A one-dimensional cluster ABC with contact forces

The real line holds one particle A of mass 3, one particle B of mass 1 and one particle C of mass 9. H = Σpᵢ²/2mᵢ + Σgᵢⱼδ(xᵢ − xⱼ) over three pairs (ħ = 1), where g(AB) = −3, g(AC) = −2 and g(BC) = −1. Is ABC stable, and where is the bottom E of its spectrum?

Decimal bounds, including those on the margin of stability, are rounded outwards (lower ones down, upper ones up). Percentages come from the printed bounds.

A pair of reduced mass μ has the cusp exp(−κ|x|), with κ = −μg: κ(AB) = 3 × 3/4 = 9/4, κ(AC) = 2 × 9/4 = 9/2 and κ(BC) = 1 × 9/10 = 9/10. So AB is bound at −½ × 9/4 × 3 = −27/8, AC is bound at −½ × 9/2 × 2 = −9/2 and BC is bound at −½ × 9/10 × 1 = −9/20.

Hall–Post: the internal kinetic energy is the sum of the pairs' relative ones with weights (mᵢ + mⱼ)/13, and each weight divides that pair's energy. That gives E ≥ −(27/8)/(4/13) − (9/2)/(12/13) − (9/20)/(10/13) = −13143/800 ≥ −16.4288.

Barta: E is at least the least Hψ/ψ of any positive ψ. The product ψ of the three cusps cancels every δ, and decays in each gap at the rate a = Σκ of the pairs spanning it. With vᵢ = −∂ᵢ ln ψ/mᵢ, the three orderings up to reflection have
ordering | a | v | Hψ/ψ = −Σ½mv² | probability
ABC | 27/4, 27/5 | −9/4, 27/20, 3/5 | −243/32 − 729/800 − 81/50 = −81/8 | 7/34
ACB | 27/4, 63/20 | −9/4, 2/5, 63/20 | −243/32 − 18/25 − 3969/800 = −531/40 | 6/17
BAC | 63/20, 27/5 | −63/20, −3/4, 3/5 | −3969/800 − 27/32 − 81/50 = −297/40 | 15/34
The least value, in ACB, proves E ≥ −531/40 = −13.2750. The probabilities go as 1/Πa, and averaging gives E ≤ −6831/680 ≤ −10.0455.

The v need not be a gradient. Squaring ∂ᵢ + mᵢvᵢ proves E ≥ −max Σ½mv² whenever the separation speeds of two neighbours, before and after their exchange, add up to at least −2g: 6 for AB, 4 for AC and 2 for BC. The optimum rounds to this, with v reversed and negated in mirror images.
ordering | v | Σ½mv²
ABC | −2.28, 1.07, 0.64 | 10.21325
ACB | −1.97, 0.35, 2.78 | 10.2368
BAC | −3.61, −0.96, 0.72 | 10.23125
In ACB, for instance, AC has 2.32 + 1.68 = 4 with CAB and CB has 2.43 − 0.43 = 2 with ABC. Hence E ≥ −10.2368.

For an upper bound, let the rate in a gap depend freely on the two groups that it separates: a = 6.5 for A–BC, 3.2 for B–AC and 5.8 for C–AB.
ordering | probability, rounded to sum to 1 | v | Σ½mv² | contacts Σga
ABC | 0.2064 | −13/6, 0.7, 29/45 | 9.156 | −19.5 − 5.8 = −25.3
ACB | 0.3742 | −13/6, 11/30, 3.2 | 12.77 | −13 − 3.2 = −16.2
BAC | 0.4194 | −3.2, −13/15, 29/45 | 8.116 | −9.6 − 11.6 = −21.2
The unrounded entries give E ≤ −10.1048, and sums of 3, 8 and 24 such functions give −10.1234, −10.1559 and −10.1635 (0.44 s).

Against E ≤ −10.1635, relative gaps are 62% for Hall–Post, 31% for Barta and 0.65% for the unrounded v, whose bound is −10.2300 (5 ms). Uncertified, the optimum's multipliers (and the trial state) give probability 0.381 (0.403) to BAC, 0.418 (0.395) to ACB and 0.201 (0.202) to ABC, while ⟨δ⟩ is 2.75 (2.72) for AB, 4.94 (4.91) for AC and 2.32 (2.36) for BC.

Thresholds are −9/2 for B + AC, −27/8 for C + AB and −9/20 for A + BC. So ABC is stable, by at least 5.6635 and at most 5.7300, against B + AC.